Ising model on the honeycomb lattice, with J₁, J₃, W₁, W₂ and h

The infinite honeycomb lattice consists of the integer points (x, y) with x − y not divisible by 3, with metric R² = x² + xy + y². Each site has a spin σ = ±1, and H = Σ J σᵢσⱼ + Σ W σᵢσⱼσₖ − Σ h σᵢ, counting each pair once, with couplings labelled by symmetry class. W₁ acts on every image of the triangle (1,0), (2,0), (0,1) (3 per site). W₂ acts on every image of the right triangle (−1,0), (1,0), (0,1) (6 per site).

class | R² | example | pairs per site
1 | 1 | (1,0) to (0,1) | 3/2
3 | 4 | (−1,0) to (1,0) | 3/2

Bound the ground-state energy per site, E₀, for (J₁, J₃, W₁, W₂, h) = (4, 1, 1, −1, 12), (−3, 1, −1, 1, 3), (−6, 3, 1, 1, 11), (12, 3, 4, −5, 15) and (20, −8, −4, 3, 4).

With spatial averages M = ⟨σ⟩, C = ⟨σᵢσⱼ⟩ and T = ⟨σᵢσⱼσₖ⟩, the energy per site is E = (3/2)J₁C₁ + (3/2)J₃C₃ + 3W₁T₁ + 6W₂T₂ − hM. An inequality that holds in every state of a small cluster can be averaged over all the cluster's symmetry images. That makes it a linear constraint on these moments in any configuration, periodic or not. Below, a, b, c, … are the values on a cluster's sites, in order, and brackets give the classes of their pairs. Each step adds a constraint that the last optimum violates, and minimizes E again. The steps were picked from a wider search, with the final certificate known.

For (4, 1, 1, −1, 12), E = −12M + 6C₁ + (3/2)C₃ + 3T₁ − 6T₂. Term by term, E ≥ −57/2 at the moments (M, C₁, C₃, T₁, T₂) = (1, −1, −1, −1, 1).
On the pair a (1,0), b (0,1) [in class 1], L₁ = ⟨(1−a)(1−b)⟩ = 1 − 2M + C₁ ≥ 0. It was −2 at the last optimum; now linear programming gives E ≥ −33/2 at (1, 1, −1, −1, 1).
On (−1,0), (1,0) [in class 3], L₂ = ⟨(1−a)(1−b)⟩ = 1 − 2M + C₃ ≥ 0. It was −2, but (0, −1, −1, −1, 1) still reaches −33/2.
On the right triangle a (−1,0), b (1,0), c (0,1) [bc in class 1; abc in T₂], ⟨(1−a)(1−b)(1−c) + (1−a)(1+b)(1+c)⟩ = 2 − 2M + 2C₁ − 2T₂, so L₃ = 1 − M + C₁ − T₂ ≥ 0. It was −1; now E ≥ −27/2 at (1, 1, 1, −1, 1).
On (1,0), (2,0), (0,1), add these lines, whose means follow the arrows:
  −(b + c) → −2M
  −(ab + ac) → −2C₁
  2abc → 2T₁
Over 2³ states the least sum is −2, so L₄ = 1 − M − C₁ + T₁ ≥ 0. It was −2; now E ≥ −23/2 at (1/3, −1/3, −1/3, −1, 1/3).
On a (1,0), b (2,0), c (0,1), d (0,2), add:
  −(a + b + c + d) → −4M
  2bd → 2C₃
  abc + acd → 2T₁
  −(abd + bcd) → −2T₂
Over 2⁴ states the least sum is −2, so L₅ = 1 − 2M + C₃ + T₁ − T₂ ≥ 0. It was −4/3; now E ≥ −19/2 at (1/3, −1/3, 1, −1, 1/3).
On the centred triangle a (1,−1), b (1,0), c (2,0), d (0,1), add:
  −b → −M
  abc + abd + bcd → 3T₁
Over 2⁴ states the least sum is −2, so L₆ = 2 − M + 3T₁ ≥ 0. It was −4/3; now E ≥ −9 at (1/2, 0, 1, −1/2, 1/2).
The certificate is E + 9 = (15/8)L₁ + (33/8)L₃ + (15/8)L₅ + (3/8)L₆ + (3/8)(1 − C₃), in which no term is negative. From above, a search of periodic cells suggests σ = −1 only at (0,1), (2,1), with periods (2,2), (−2,4) (8-site 2×2 cell). Per cell 6 of 12 and 0 of 12 pairs are antiparallel, which matches the optimum, so E₀ = −9.
Relative to the ordering energy (a uniformly random configuration’s energy minus this one’s), 9, the gap went 217%, 83%, 83%, 50%, 28%, 5.6%, 0, and dropping one constraint reopens it to 28% (L₁), 44% (L₃), 17% (L₅) or 5.6% (L₆). For general couplings the multipliers are (3J₁ − 3W₁ + 30W₂ + 3h)/8 on L₁, (9J₁ + 3W₁ − 30W₂ − 3h)/8 on L₃, (3h − 9J₁ − 3W₁ − 18W₂)/8 on L₅, (3J₁ + 9W₁ + 6W₂ − h)/8 on L₆ and (3h − 9J₁ − 12J₃ − 3W₁ − 18W₂)/8 on (1 − C₃). Varying h alone, the proof holds for 11 ≤ h ≤ 15. Below 11 the structure is beaten by σ = −1 only at (0,−1), (5,0), (0,1), (2,1), (1,3), (1,5), with periods (3,3), (−3,6) (18-site 3×3 cell), with moments (1/3, −1/3, 5/9, −5/9, 1/3). Above 15 it is beaten by σ = +1 everywhere, with moments (1, 1, 1, 1, 1).

For (−3, 1, −1, 1, 3), E = −3M − (9/2)C₁ + (3/2)C₃ − 3T₁ + 6T₂. With L₁ to L₆, E ≥ −15 at (1, 1, 1, 1, −1).
On the sites of L₃, ⟨(1−a)(1−b)(1+c) + (1−a)(1+b)(1−c)⟩ = 2 − 2M − 2C₁ + 2T₂, so L₇ = 1 − M − C₁ + T₂ ≥ 0. It was −2; now E ≥ −12 at (−1, 1, −1, 1, −1).
On (−1,0), (1,0), (0,1) [ab in class 3; abc in T₂], ⟨(1−a)(1−b)(1+c) + (1+a)(1+b)(1+c)⟩ = 2 + 2M + 2C₃ + 2T₂, so L₈ = 1 + M + C₃ + T₂ ≥ 0. It was −2; now E ≥ −9 at (1/3, −1/3, −1/3, 1, −1).
On the sites of L₅, add:
  a + b + c + d → 4M
  −2(ab + ac + cd) → −6C₁
  2bd → 2C₃
  −3(abc + acd) → −6T₁
  abd + bcd → 2T₂
Over 2⁴ states the least sum is −4, so L₉ = 2 + 2M − 3C₁ + C₃ − 3T₁ + T₂ ≥ 0. It was −2/3; now E ≥ −25/3 at (1/3, −1/3, −1/3, 7/9, −1).
On the sites of L₅, add:
  −(a + b + c + d) → −4M
  2ac − 2(ab + cd) → −2C₁
  −2bd → −2C₃
  −(abc + acd) → −2T₁
  3(abd + bcd) → 6T₂
Over 2⁴ states the least sum is −4, so L₁₀ = 2 − 2M − C₁ − C₃ − T₁ + 3T₂ ≥ 0. It was −16/9; now E ≥ −33/5 at (1/5, 1/5, −3/5, 1/5, −3/5).
On the rectangle a (0,−1), b (−1,0), c (1,0), d (0,1), add:
  ad + bc → 2C₃
  abc + abd + acd + bcd → 4T₂
Over 2⁴ states the least sum is −2, so L₁₁ = 1 + C₃ + 2T₂ ≥ 0. It was −4/5; now E ≥ −6 at (1/3, 1/3, −1/3, 1/3, −1/3).
On a (1,0), b (2,0), c (−1,1), d (0,1), e (0,2), add:
  −(b + d) − 2e → −4M
  3ad − de − 2ab → 0, in class 1
  ac + ce − 2bd → 0, in a further class 2, with R² = 3
  −(abd + acd + cde) − 3ade → −6T₁
  3(abe + bde) → 6T₂
Over 2⁵ states the least sum is −4, so L₁₂ = 2 − 2M − 3T₁ + 3T₂ ≥ 0. It was −2/3; now E ≥ −40/7 at (2/7, 3/7, −3/7, 4/21, −2/7).
On the sites of L₅, add:
  a + c − 3(b + d) → −4M
  −2(ab + ac + cd) → −6C₁
  2bd → 2C₃
  abc + acd → 2T₁
  abd + bcd → 2T₂
Over 2⁴ states the least sum is −4, so L₁₃ = 2 − 2M − 3C₁ + C₃ + T₁ + T₂ ≥ 0. It was −8/21; now E ≥ −39/7 at (1/7, 3/7, −1/7, 1/7, −3/7).
The certificate is E + 39/7 = (27/56)L₉ + (27/56)L₁₀ + (9/14)L₁₁ + (9/14)L₁₂ + (6/7)L₁₃. Take σ = −1 only where 4x − y ≡ 1, 2, 5, 7, 10, 11 mod 21 (14-site √7×√7 cell). Per cell 6 of 21 and 12 of 21 pairs are antiparallel, which matches the optimum, so E₀ = −39/7.
Relative to the ordering energy, 39/7, the gap went 169%, 115%, 62%, 50%, 18%, 7.7%, 2.6%, 0, and dropping one constraint reopens it to 35% (L₉), 7.7% (L₁₁), 7.7% (L₁₂) or 2.6% (L₁₃). Dropping just L₁₀ costs nothing. As M = 1/7 + (9/56)L₉ + (9/56)L₁₀ + (3/14)L₁₁ − (2/7)L₁₂ − (3/14)L₁₃, any configuration within ε of E₀ has 1/7 − (4/9)ε ≤ M ≤ 1/7 + (1/3)ε.

For (−6, 3, 1, 1, 11), E = −11M − 9C₁ + (9/2)C₃ + 3T₁ + 6T₂. With L₁ to L₁₃, E ≥ −10 at (1/2, 0, 0, −1/2, −1/2).
On the regular hexagon a (1,0), b (2,0), c (0,1), d (2,1), e (0,2), f (1,2), add:
  −8(a + b + c + d + e + f) → −48M
  −6(ab + ac + bd + ce + df + ef) → −36C₁
  8(af + be + cd) → 24C₃
  6(abc + abd + ace + bdf + cef + def) → 36T₁
  3(abe + abf + acd + acf + adf + aef + bcd + bce + bde + bef + cde + cdf) → 36T₂
Over 2⁶ states the least sum is −36, so L₁₄ = 3 − 4M − 3C₁ + 2C₃ + 3T₁ + 3T₂ ≥ 0. It was −2; now E ≥ −9 at (1/2, 1/3, 0, 1/6, −1/6).
The certificate is E + 9 = (11/8)L₂ + (3/8)L₁₀ + (1/4)L₁₂ + (9/4)L₁₃ + (5/8)L₁₄. Take σ = −1 only at (1,0), (0,1), with periods (2,2), (−2,4) (8-site 2×2 cell). Per cell 4 of 12 and 6 of 12 pairs are antiparallel, which matches the optimum, so E₀ = −9.
Relative to the ordering energy, 9, the gap went 11%, 0, and dropping one constraint reopens it to 3.6% (L₂), 1.9% (L₁₂), 15% (L₁₃) or 11% (L₁₄). Dropping just L₁₀ costs nothing. The simpler choice of σ = −1 only at (1,0), with periods (3,0), (0,3) (6-site √3×√3 cell) has moments (2/3, 1/3, 1/3, 0, 0), so the certificate's nonzero term is L₁₂ = 2/3, and it lies (1/4)·(2/3) = 1/6 above the lower bound.

For (12, 3, 4, −5, 15), E = −15M + 18C₁ + (9/2)C₃ + 12T₁ − 30T₂. With L₁ to L₁₄, E ≥ −99/2 at (−1, −1, −1, −1, 1).
On the sites of L₄, add:
  b + c → 2M
  ab + ac → 2C₁
  2abc → 2T₁
Over 2³ states the least sum is −2, so L₁₅ = 1 + M + C₁ + T₁ ≥ 0. It was −2; now E ≥ −519/14 at (−1/7, −1/7, 3/7, −5/7, 1).
On the sites of L₅, add:
  ac → C₁
  −(abd + bcd) → −2T₂
Over 2⁴ states the least sum is −1, so L₁₆ = 1 + C₁ − 2T₂ ≥ 0. It was −8/7; now E ≥ −261/10 at (1/5, −3/5, 1/5, −3/5, 1/5).
On a (2,−2), b (0,−1), c (1,−1), d (3,−1), e (1,0), f (2,0), g (−1,1), k (0,1), l (2,1), m (0,2), add:
  2e → 2M
  ac + bc + df + fl + gk + km → 6C₁
  2(abc + dfl + gkm) + ace + bce + def + efl + egk + ekm → 12T₁
  −(acd + adf + bcg + bgk + flm + klm) → −6T₂
Over 2¹⁰ states the least sum is −10, so L₁₇ = 5 + M + 3C₁ + 6T₁ − 3T₂ ≥ 0. It was −4/5; now E ≥ −151/6 at (1/3, −1/3, 5/9, −5/9, 1/3).
The certificate is E + 151/6 = (7/2)L₁ + (9/2)L₅ + (1/6)L₆ + 11L₁₆ + (7/6)L₁₇. Take σ = −1 only at (0,−1), (5,0), (0,1), (2,1), (1,3), (1,5), with periods (3,3), (−3,6) (18-site 3×3 cell). Per cell 18 of 27 and 6 of 27 pairs are antiparallel, which matches the optimum, so E₀ = −151/6.
Relative to the ordering energy, 151/6, the gap went 97%, 47%, 3.7%, 0, and dropping one constraint reopens it to 16% (L₅), 0.24% (L₆), 43% (L₁₆) or 3.7% (L₁₇). Dropping just L₁ costs nothing. For general couplings the multipliers are (3J₁ − J₃ − W₁ + 6W₂ + h)/4 on L₁, 3J₃/2 on L₅, (4W₁ + 2h − 6J₁ − 11J₃ − 12W₂)/6 on L₆, (h − 3J₁ − 7J₃ − W₁ − 18W₂)/4 on L₁₆ and (3J₁ + 4J₃ + W₁ + 6W₂ − h)/6 on L₁₇. Varying h alone, the proof holds for 29/2 ≤ h ≤ 22. Above 22 the structure is beaten by σ = −1 only at (0,1), (2,1), with periods (2,2), (−2,4) (8-site 2×2 cell), with moments (1/2, 0, 1, −1/2, 1/2).

For (20, −8, −4, 3, 4), E = −4M + 30C₁ − 12C₃ − 12T₁ + 18T₂. With L₁ to L₁₇, E ≥ −56 at (−1, −1, 1, 1, −1/3).
On the sites of L₅, add:
  b + d − (a + c) → 0
  2(ab + ac + cd) → 6C₁
  −2bd → −2C₃
  abc + acd → 2T₁
  3(abd + bcd) → 6T₂
Over 2⁴ states the least sum is −4, so L₁₈ = 2 + 3C₁ − C₃ + T₁ + 3T₂ ≥ 0. It was −2; now E ≥ −44 at (−1/3, −7/9, 1, 1, 1/9).
On the sites of L₆, add:
  b → M
  −(abc + abd + bcd) → −3T₁
Over 2⁴ states the least sum is −2, so L₁₉ = 2 + M − 3T₁ ≥ 0. It was −4/3; now E ≥ −40 at (1/7, −5/7, 1, 5/7, 1/7).
On a cluster of 9 sites, optimized weights (not listed), checked on all 2⁹ states, give L₂₀ = 73 − 26M + 88C₁ − 43C₃ − 38T₁ + 22T₂ ≥ 0. It was −424/7; now E ≥ −1417/49 at (−19/98, −43/49, −30/49, 59/98, −19/98).
On the sites of L₅, add:
  ac → C₁
  abd + bcd → 2T₂
Over 2⁴ states the least sum is −1, so L₂₁ = 1 + C₁ + 2T₂ ≥ 0. It was −13/49; now E ≥ −1490/53 at (−26/53, −1, −79/159, 80/159, 0).
On the sites of L₁, L₂₂ = ⟨(1+a)(1+b)⟩ = 1 + 2M + C₁ ≥ 0. It was −52/53; now E ≥ −28 at (−1/3, −1/3, 5/9, 5/9, −1/3).
The certificate is E + 28 = (23/13)L₁₂ + (27/13)L₁₈ + (3/13)L₂₀ + (9/13)L₂₁ + (36/13)L₂₂. Take σ = +1 only at (0,−1), (5,0), (0,1), (2,1), (1,3), (1,5), with periods (3,3), (−3,6) (18-site 3×3 cell). Per cell 18 of 27 and 6 of 27 pairs are antiparallel, which matches the optimum, so E₀ = −28.
Relative to the ordering energy, 28, the gap went 100%, 57%, 43%, 3.3%, 0.40%, 0, and dropping one constraint reopens it to 1.3% (L₁₈), 43% (L₂₀), 0.58% (L₂₁) or 0.40% (L₂₂). Dropping just L₁₂ costs nothing. The simpler choice of σ = −1 only where x − y ≡ 1 mod 3 (2-site cell) has moments (0, −1, −1, 0, 0), so the certificate's nonzero terms are L₁₂ = 2 and L₂₀ = 28, and it lies (23/13)·2 + (3/13)·28 = 10 above the lower bound.

The searches whose results were kept took 2 s.